A ground-state bootstrap for a spin-½ chain with XYY, ZX and Z terms

Each site n ∈ ℤ has a spin ½, with Pauli matrices Xₙ, Yₙ, Zₙ, and

H = Σₙ [XₙYₙ₊₁Yₙ₊₂ + 0.5 ZₙXₙ₊₁ + 0.25 Zₙ].

Without a trial state, bound ⟨Zₙ⟩ and the energy per site, e, in every translation-invariant ground state.

Bounds are rounded outwards (lower ones down, upper ones up). Widths and percentages come from the printed bounds.

A ground state is stationary and no local operator A can lower its energy, so ⟨[H, A]⟩ = 0 and ⟨A†[H, A]⟩ ≥ 0. Here

[H, Xₙ] = 2i(0.25Yₙ + 0.5YₙXₙ₊₁ − Xₙ₋₂Yₙ₋₁Zₙ − Xₙ₋₁ZₙYₙ₊₁),
[H, Yₙ] = 2i(−0.25Xₙ + 0.5Zₙ₋₁Zₙ − 0.5XₙXₙ₊₁ + ZₙYₙ₊₁Yₙ₊₂),
[H, Zₙ] = 2i(−0.5Zₙ₋₁Yₙ + Xₙ₋₂Yₙ₋₁Xₙ + Xₙ₋₁XₙYₙ₊₁ − YₙYₙ₊₁Yₙ₊₂).

A semidefinite program over locally translation-invariant density matrices on four spins gives only ⟨Zₙ⟩ ≥ −1. Each line adds one equation, or the real part of one inequality, rescaled and with its strings translated to the origin. It was picked for its gain and brevity, from up to 12 violated ones tried at that step. Its value at the previous optimum and the program's new bound follow.
- A = Y₁: ⟨X₁ + 2X₁X₂ − 2Z₁Z₂ − 4Z₁Y₂Y₃⟩ = 0 (was −2.00), and now ⟨Zₙ⟩ ≥ −0.852.
- A = Y₁X₂X₃: ⟨2Y₁Y₂ − 2X₁X₃ − X₁X₂X₃ + Y₁X₂Y₃ + Y₁Y₂X₃ − 4Z₁Z₂Z₃ − 4X₁Z₃X₄ − 4Y₁Z₃Y₄ + 2Y₁X₂Y₃X₄ + 2Z₁Z₂X₃X₄⟩ = 0 (was 3.50), and now ⟨Zₙ⟩ ≥ −0.774.
- A = Y₁Z₂X₃: ⟨X₁Z₂X₃ − Y₁Z₂Y₃ − 4Z₁X₂Z₃ − 4X₁X₃X₄ − 2Y₁Z₂Y₃X₄ − 2Z₁Z₂Z₃X₄⟩ = 0 (was −1.15), and now ⟨Zₙ⟩ ≥ −0.768.
- A = Y₁Z₂: ⟨X₁Z₂ − 4X₁X₃ − 2Z₁Z₂Z₃ + 4Y₁Y₂Y₃Y₄⟩ = 0 (was 0.65), and now ⟨Zₙ⟩ ≥ −0.761.

Starting afresh from ⟨Zₙ⟩ ≤ 1:
- A = 2Y₁X₂ − iY₁Y₂ − 2iZ₁X₂: ⟨6X₁ + 15Z₁ + 4X₁Z₂ + 22Z₁X₂ + 2Z₁Z₂ + 4X₁X₃ + 4Z₁Z₃ + 20X₁Y₂Y₃ + 8X₁Z₂X₃ + 4Z₁X₂Z₃⟩ ≤ −2 (was 21.00), and now ⟨Zₙ⟩ ≤ 0.809.
- A = Y₁: ⟨X₁ + 2X₁X₂ − 2Z₁Z₂ − 4Z₁Y₂Y₃⟩ = 0 (was −2.28), and now ⟨Zₙ⟩ ≤ 0.698.
- A = 2X₁ − iY₁ − 2iY₁X₂: ⟨16X₁ + 21Z₁ + 40Z₁X₂ + 32X₁X₂Z₃ + 52X₁Y₂Y₃ + 8Z₁X₂X₃⟩ ≤ −20 (was −3.80), and now ⟨Zₙ⟩ ≤ 0.609.
- A = Y₁Z₂: ⟨X₁Z₂ − 4X₁X₃ − 2Z₁Z₂Z₃ + 4Y₁Y₂Y₃Y₄⟩ = 0 (was −2.45), and now ⟨Zₙ⟩ ≤ 0.577.

Starting afresh from e ≤ 1.007:
- A = Z₂ + 3iZ₁Y₂: ⟨9Z₁ + 56Z₁X₂ + 24X₁X₂Z₃ + 156X₁Y₂Y₃ − 24Y₁Z₂Y₃ + 24Z₁Y₃Y₄⟩ ≤ −12 (was 179.26), and now e ≤ 0.228.
- A = 2Y₁X₂ − 2iY₁Y₂ − iZ₁X₂: ⟨20X₁ + 25Z₁ + 4X₁Z₂ + 44Z₁X₂ + 8Z₁Z₂ + 8X₁X₃ + 8Z₁Z₃ + 52X₁Y₂Y₃ + 8X₁Z₂X₃ + 16Z₁X₂Z₃⟩ ≤ −8 (was 33.89), and now e ≤ 0.139.
- A = X₁Y₂ + 2Y₁Z₂: ⟨2X₁ − 3Z₁ − 5Z₁X₂ + 8X₁X₂Z₃ − 22X₁Y₂Y₃ + 8Z₁Y₃Y₄⟩ ≥ 0 (was −15.57), and now e ≤ 0.054.

The state may be averaged over complex conjugation and over the Pauli strings that commute with H, which settles many equations. With the remaining ones that fit the window (for single strings A within it), and the inequalities of all A on k adjacent spins, the bounds are as follows. Widths are those of e, relative to the estimate |e| ≈ 0.82559 from the trial state below.

spins | k | equations | ⟨Zₙ⟩ | e | width / |e| | time
3 | 1 | 2 | −0.824 to 0.877 | −1.362 to 0.034 | 169% | 0.07 s
4 | 2 | 8 | −0.702 to 0.421 | −1.007 to −0.237 | 93% | 0.1 s
5 | 3 | 32 | −0.511 to 0.234 | −0.8652 to −0.531 | 40% | 1 s
6 | 3 | 129 | −0.484 to 0.193 | −0.852 to −0.539 | 38% | 22 s

A matrix-product state of bond dimension 32 has ⟨Zₙ⟩ = −0.2840 and proves e ≤ −0.82559. On five spins:

conditions | ⟨Zₙ⟩
equations only | −0.621 to 0.567
equations, k = 1 | −0.621 to 0.512
equations, k = 2 | −0.616 to 0.347
equations, k = 3 | −0.511 to 0.234
e ≤ −0.82559 only | −0.450 to 0.097
equations, k = 3, e ≤ −0.82559 | −0.420 to 0.006

The interval from commutators, of width 0.745, is 1.4 times wider than the one from the trial energy, of width 0.547. On five spins positivity alone gives e ≥ −0.8786, and commutators raise that to −0.8652, closing about 25% of its gap to −0.82559. Without a trial state, the best bounds are −0.484 ≤ ⟨Zₙ⟩ ≤ 0.193 and −0.852 ≤ e ≤ −0.539. They come from the first table's row for six spins. The programs' certificates are not printed.